Rydberg blockade on a 14-site patch of the maple-leaf lattice, at detuning Δ = 3

14 atoms sit on a triangular grid of spacing 1 (dots are empty):
 .   1   2   .
   3   .   .
 4   5   .   .
   6   7   8
 9  10  11  12
  13   .   .
14   .   .   .
A radius of 1.3 blockades 22 pairs: 1–2, 1–3, 3–4, 3–5, 4–5, 4–6, 5–6, 5–7, 6–7, 6–9, 6–10, 7–8, 7–10, 7–11, 8–11, 8–12, 9–10, 9–13, 10–11, 10–13, 11–12, 13–14. No such pair may be doubly excited. In units of half the Rabi frequency, H = −Σ σˣᵢ − Δk on the allowed configurations, where k counts excited atoms and Δ = 3. Bound the lowest energy E₀.

Bounds, including those on Hψ/ψ, ⟨k⟩ and the cliques' levels, are rounded outwards (lower ones down, upper ones up). Widths come from the printed bounds.

Keeping the blockade only inside the cliques {1,2}, {3,4,5}, {6,7}, {8,11,12}, {9,10,13}, {14} enlarges the space, which can only lower the energy. Each clique is then a superatom whose drive grows as √size, with lowest level −(3 + √(9 + 4×3))/2 > −3.792, −(3 + √(9 + 4×2))/2 > −3.562 and −(3 + √(9 + 4×1))/2 > −3.303, so E₀ ≥ −3×3.792 − 2×3.562 − 3.303 = −21.803.

Off-diagonal elements are ≤ 0, so E₀ ≥ min Hψ/ψ for any ψ > 0 (Barta). The N(k) configurations with k excitations leave at most F(k) atoms free to be excited. Take ψ = 1.47ᵏ. Then Hψ/ψ (last column) is lowest for an excited set that leaves the most free:
k | N | such a set | its free atoms | F | −k/1.47 − 3k − 1.47F ≥
0 | 1 | {} | {1…14} | 14 | −20.58
1 | 14 | {2} | {3…14} | 12 | −21.33
2 | 69 | {2,14} | {3…12} | 10 | −22.07
3 | 150 | {2,3,14} | {6…12} | 7 | −21.34
4 | 142 | {1,4,9,14} | {7,8,11,12} | 4 | −20.61
5 | 47 | {2,7,9,12,14} | {3,4} | 2 | −21.35
6 | 3 | {1,4,7,9,12,14} | {} | 0 | −22.09
So this ψ gives E₀ ≥ −22.09. From above, ψ = 5.9ᵏ weights the rows by N×34.81ᵏ, mostly k = 4 (2.6%), k = 5 (30.2%) and k = 6 (67.1%). The unrounded weights give ⟨k⟩ ≥ 5.643, so E₀ ≤ −(3 + 2/5.9)⟨k⟩ ≤ −18.84.

Now let ψ be any function of k. Barta gives E₀ ≥ −21.45 if every ratio r(k) = ψ(k+1)/ψ(k) has F(k)r(k) ≤ 21.45 − 3k − k/r(k−1). Rounding each down:
  r(0) = 21.45/14 → 1.532
  r(1) = (21.45 − 3 − 1/1.532)/12 → 1.483
  r(2) = (21.45 − 6 − 2/1.483)/10 → 1.41
  r(3) = (21.45 − 9 − 3/1.41)/7 → 1.474
  r(4) = (21.45 − 12 − 4/1.474)/4 → 1.684
  r(5) = (21.45 − 15 − 5/1.684)/2 → 1.74
and finally 21.45 − 18 − 6/1.74 ≈ 0.0017 ≥ 0. This is a tridiagonal eigenproblem with squared off-diagonals (k+1)F(k) = 14, 24, 30, 28, 20, 12. Rayleigh's upper bound replaces F(k) by its mean (k+1)N(k+1)/N(k), giving 14, 2²×69/14 ≈ 19.7, 3²×150/69 ≈ 19.6, 4²×142/150 ≈ 15.1, 5²×47/142 ≈ 8.27, 6²×3/47 ≈ 2.30.

Or each excited atom brings its own factor:
atoms | neighbours | factor | true occupation ≈
2 | 2: {1} | 1.78 | 0.66
14 | 14: {13} | 2.69 | 0.91
1 | 1: {2,3} | 1.78 | 0.22
12 | 12: {8,11} | 2.4 | 0.91
3 | 3: {1,4,5} | 1.75 | 0.22
4 | 4: {3,5,6} | 1.75 | 0.65
8 | 8: {7,11,12} | 0.63 | 0.001
9 | 9: {6,10,13} | 2.4 | 0.91
13 | 13: {9,10,14} | 0.68 | 0.001
5 | 5: {3,4,6,7} | 0.62 | 0.001
11 | 11: {7,8,10,12} | 0.63 | 0.001
6 | 6: {4,5,7,9,10} | 0.64 | 0.0002
7 | 7: {5,6,8,10,11} | 2.4 | 0.91
10 | 10: {6,7,9,11,13} | 0.62 | 0.001
Of the 426 configurations, none is worse than the first of these three:
  {2,14} excited, {3…12} free: −6 − 1/1.78 − 1/2.69 − 2×1.75 − 2×0.62 − 0.64 − 3×2.4 − 2×0.63 ≥ −20.774
  {2} excited, {3…14} free: −3 − 1/1.78 − 2×1.75 − 2×0.62 − 0.64 − 3×2.4 − 2×0.63 − 0.68 − 2.69 ≥ −20.772
  {14} excited, {1…12} free: −3 − 1/2.69 − 2×1.78 − 2×1.75 − 2×0.62 − 0.64 − 3×2.4 − 2×0.63 ≥ −20.772
So E₀ ≥ −20.774, against −22.09 with one factor.

Barta's and Rayleigh's bounds, each optimized separately, with parameters counted after symmetry and widths relative to the 2.2048 that driving provably gains below −18:
  ψ(k), from the two tridiagonal eigenvalues (6 parameters): [−21.4488, −18.9719], 112%
  a factor per excited atom (14 parameters): [−20.7565, −20.1826], 26%
  × a function of k (19 parameters): [−20.5335, −20.1831], 16%
  × a factor per free atom (30 parameters, 0.4 s): [−20.2372, −20.2033], 1.5%
  × pair factors at distance 2 in the blockade graph (46 parameters, 0.5 s): [−20.2280, −20.2033], 1.1%
  eigenvector (all 426 configurations): [−20.2049, −20.2048]

Eigenvectors also give E₀ ≥ −18.8654 at Δ = 2.75 and −21.5636 at 3.25. By concavity in Δ, the ground state's ⟨k⟩ lies between 4(20.2048 − 18.8654) = 5.3576 and 4(21.5636 − 20.2048) = 5.4352. So a measurement finds one of the 3 maximum independent sets with probability ≥ ⟨k⟩ − 5 ≥ 0.3576 (numerically 0.53).